Weighted cluster bounds for the infinite-U Hubbard model on the tetragonal lattice at n = 2/5

Spin-½ electrons move on an infinite three-dimensional lattice, and the operators c are projected so that no site is doubly occupied. The bond vectors, in the lattice basis, are of two types:
  α (in the layers): (1,0,0), (0,1,0), with t = 1
  β (between layers): (0,0,1), with t = 0.5
Each site has six bonds.

  H = −Σ_bonds t T_ij,

with T_ij = Σ_σ (c†_iσ c_jσ + h.c.) and n_i = n_i↑ + n_i↓. There are n = 2/5 electrons per site, and e is the ground-state energy per site. How well do clusters of 2 to 10 sites bound e from below?

Bounds are rounded outwards (lower ones down, upper ones up). Unless stated otherwise, gaps and percentages come from the printed numbers.

Single bonds. Sharing each site's terms equally among its bonds writes H − μ Σ n_i, with μ = −3, as a sum of two-site operators h.
  α, 2 per cell: h = −T_12 + 0.5(n_1 + n_2). With N = 0 to 2 electrons the lowest levels are 0, −0.5 and 1.
  β, 1 per cell: h = −0.5 T_12 + 0.5(n_1 + n_2). The levels are 0, 0 and 1.
A cell has ⟨Σ n_i⟩ = 0.4, so e ≥ 2 × (−0.5) + 0 − 3 × 0.4 = −2.2000.

Upper bounds come from trial states. Uncorrelated sites, filled at random, have energy 0. A Fermi sea with one fixed spin direction on each site (a net spin of 0.20 per site) gives e ≤ −0.8379. Separate rods holding 5/9 of the bonds, in matrix-product states of bond dimension 50, give e ≤ −0.7917. A gap is the distance from a lower bound to −0.8379, relative to the energy 0.8379 gained over the uncorrelated sites.

Anderson's clusters. Averaging a ground state over the lattice's symmetries keeps its energy and gives equivalent terms equal means. So if a cluster operator h has the same total coefficient, for each type of term, as one cell of H − μ Σ n_i, then e − 0.4μ = ⟨h⟩, which is at least the lowest level λ of h over all sectors of particle number and Sᶻ. Each bound has its own best μ, and a cluster's means refer to a mixture of the lowest states of h with the right density. The table gives the lower bound on e when each total is shared equally, and when the shares are optimized. Sites are named by position, so 100 is the site at (1,0,0).
row | sites | shape | bonds | largest sector | equal weights | optimized | gap | seconds
(a) | 000 001 010 | path | 1α 1β | 6 | −2.0616 | −1.8540 | 121% | <0.1
(b) | 000 001 010 011 | 4-ring | 2α 2β | 12 | −1.7370 | −1.7370 | 107% | <0.1
(c) | 000 001 010 100 | star | 2α 1β | 12 | −1.6117 | −1.5761 | 88% | <0.1
(d) | 000 001 010 100 110 | 4-ring, one dangling site | 4α 1β | 30 | −1.6057 | −1.5484 | 85% | <0.1
(e) | 001 010 011 021 111 | star | 3α 1β | 30 | −1.5344 | −1.5022 | 79% | <0.1
(f) | 000 001 010 011 100 110 | two 4-rings | 5α 2β | 90 | −1.4787 | −1.4474 | 73% | 0.1
(g) | 011 101 110 111 121 211 | star | 4α 1β | 90 | −1.3777 | −1.3499 | 61% | <0.1
(h) | 000 001 010 011 100 101 110 | three 4-rings | 6α 3β | 210 | −1.4248 | −1.3843 | 65% | 0.2
(i) | 011 101 110 111 112 121 211 | star | 4α 2β | 210 | −1.3217 | −1.2804 | 53% | 0.2
(j) | 000 001 010 011 100 101 110 111 | six 4-rings | 8α 4β | 560 | −1.3301 | −1.3301 | 59% | 0.2
(k) | 011 021 101 110 111 112 121 211 | 4-ring, four dangling sites | 6α 2β | 560 | −1.3544 | −1.2573 | 50% | 0.5
(l) | 000 001 010 011 020 100 101 110 111 | six 4-rings, one dangling site | 9α 4β | 1680 | −1.3155 | −1.2877 | 54% | 1
(m) | 001 011 021 101 110 111 112 121 211 | two 4-rings, three dangling sites | 8α 2β | 1680 | −1.3322 | −1.2247 | 46% | 1
(n) | 000 001 010 011 020 100 101 110 111 120 | seven 4-rings | 11α 4β | 4200 | −1.2832 | −1.2311 | 47% | 5
(o) | 001 010 011 021 101 110 111 112 121 211 | three 4-rings, two dangling sites | 9α 3β | 4200 | −1.3282 | −1.1959 | 43% | 6
With equal weights (h), (j), (k), (m) and (o) each lose to some smaller cluster. Optimized, (i) with 7 sites beats every equal-weight row. At equal size, optimized (c) beats (b), (e) beats (d), (g) beats (f), (i) beats (h), (k) beats (j), (m) beats (l) and (o) beats (n) despite having fewer bonds.

Number the sites as listed, from 1. Row (a) has bonds α 13, β 12. Its optimized weights, at μ = −2.69, round to
  h = −2 T_13 − 0.5 T_12 + 1.57 n_1 − 0.16 n_2 + 1.28 n_3.
With 0, 1, 2, … electrons the lowest levels are about 0.00, −0.778, −0.777, 2.69. The proved minimum gives e ≥ −0.7781 − 2.69 × 0.4 = −1.8541. A separate certificate, not shown, has less rounded coefficients, and its own minimum over all particle numbers gives −1.8540.

Row (f) has bonds α 13 15 24 36 56, β 12 34. Its optimized weights, at μ = −0.91, round to
  h = −0.64 T_13 − 0.94(T_15 + T_36)/2 − 0.1 T_24 − 0.32 T_56 − 0.5(T_12 + T_34)/2 + 0.66(n_1 + n_3)/2 − 0.06(n_2 + n_4)/2 + 0.31(n_5 + n_6)/2.
The levels are about 0.00, −0.77, −1.084, −1.083, −0.99, −0.38, 0.91. The proved minimum gives e ≥ −1.0837 − 0.91 × 0.4 = −1.4477. A separate certificate with less rounded coefficients gives −1.4474.

Row (g) has bonds α 14 24 45 46, β 34. Its optimized weights, at μ = −0.03, round to
  h = −2(T_14 + T_24 + T_45 + T_46)/4 − 0.5 T_34 − 0.36(n_1 + n_2 + n_5 + n_6)/4 − 0.09 n_3 + 0.48 n_4.
The levels are about 0.00, −0.96, −1.338, −1.338, −1.332, −1.319, 0.03. The proved minimum gives e ≥ −1.3383 − 0.03 × 0.4 = −1.3503. A separate certificate with less rounded coefficients gives −1.3499.

Row (m) has bonds α 12 14 23 26 38 46 68 69, β 56 67. In its certificate, at μ = −0.58, h is the sum over rows of the coefficient times the average of the operators.
operators | equal share | mean at equal shares (uncertified) | optimized coefficient, rounded
T_ij on α bonds, total −2:
  T_12, T_23 | 1/4 | 0.54 | −0.27
  T_14, T_38 | 1/4 | 0.75 | −0.16
  T_26 | 1/8 | 0.39 | −0.5
  T_46, T_68 | 1/4 | 0.39 | −0.75
  T_69 | 1/8 | 0.53 | −0.32
n_i, total 0.58:
  n_1, n_3 | 2/9 | 0.50 | 0.1
  n_2 | 1/9 | 0.42 | 0.1
  n_4, n_8 | 2/9 | 0.43 | −0.01
  n_5, n_7 | 2/9 | 0.27 | −0.02
  n_6 | 1/9 | 0.50 | 0.42
  n_9 | 1/9 | 0.27 | −0.01
The terms that leave no choice add −0.5(T_56 + T_67)/2.
The levels are about 0.00, −0.69, −0.968, −0.993, −0.993, −0.962, −0.91, −0.81, −0.55, 0.58. The proved minimum gives e ≥ −0.9932 − 0.58 × 0.4 = −1.2252. A separate certificate with less rounded coefficients gives −1.2247. Equal weights let ⟨T_14⟩ exceed ⟨T_46⟩ by 0.36, and the optimum brings both to about 0.50.

Reweighting (m) gains 0.1075, or 22% of its gap at equal weights. By the unrounded bounds of separate runs, reweighting only T_ij gives 70% of that gain and only n_i gives 31%.

The gap 0.3868 of (m) splits among the terms of H by the difference of their uncertified means:
term | coefficient per site | mean in the bound | in the best trial state | part of the gap
T_ij on α bonds | −2 | 0.502 | 0.373 | 0.258
T_ij on β bonds | −0.5 | 0.441 | 0.184 | 0.129

Result: −1.1959 ≤ e ≤ −0.8379, a gap of 43%. The lower bound comes from row (o), by a separate certificate that is not shown.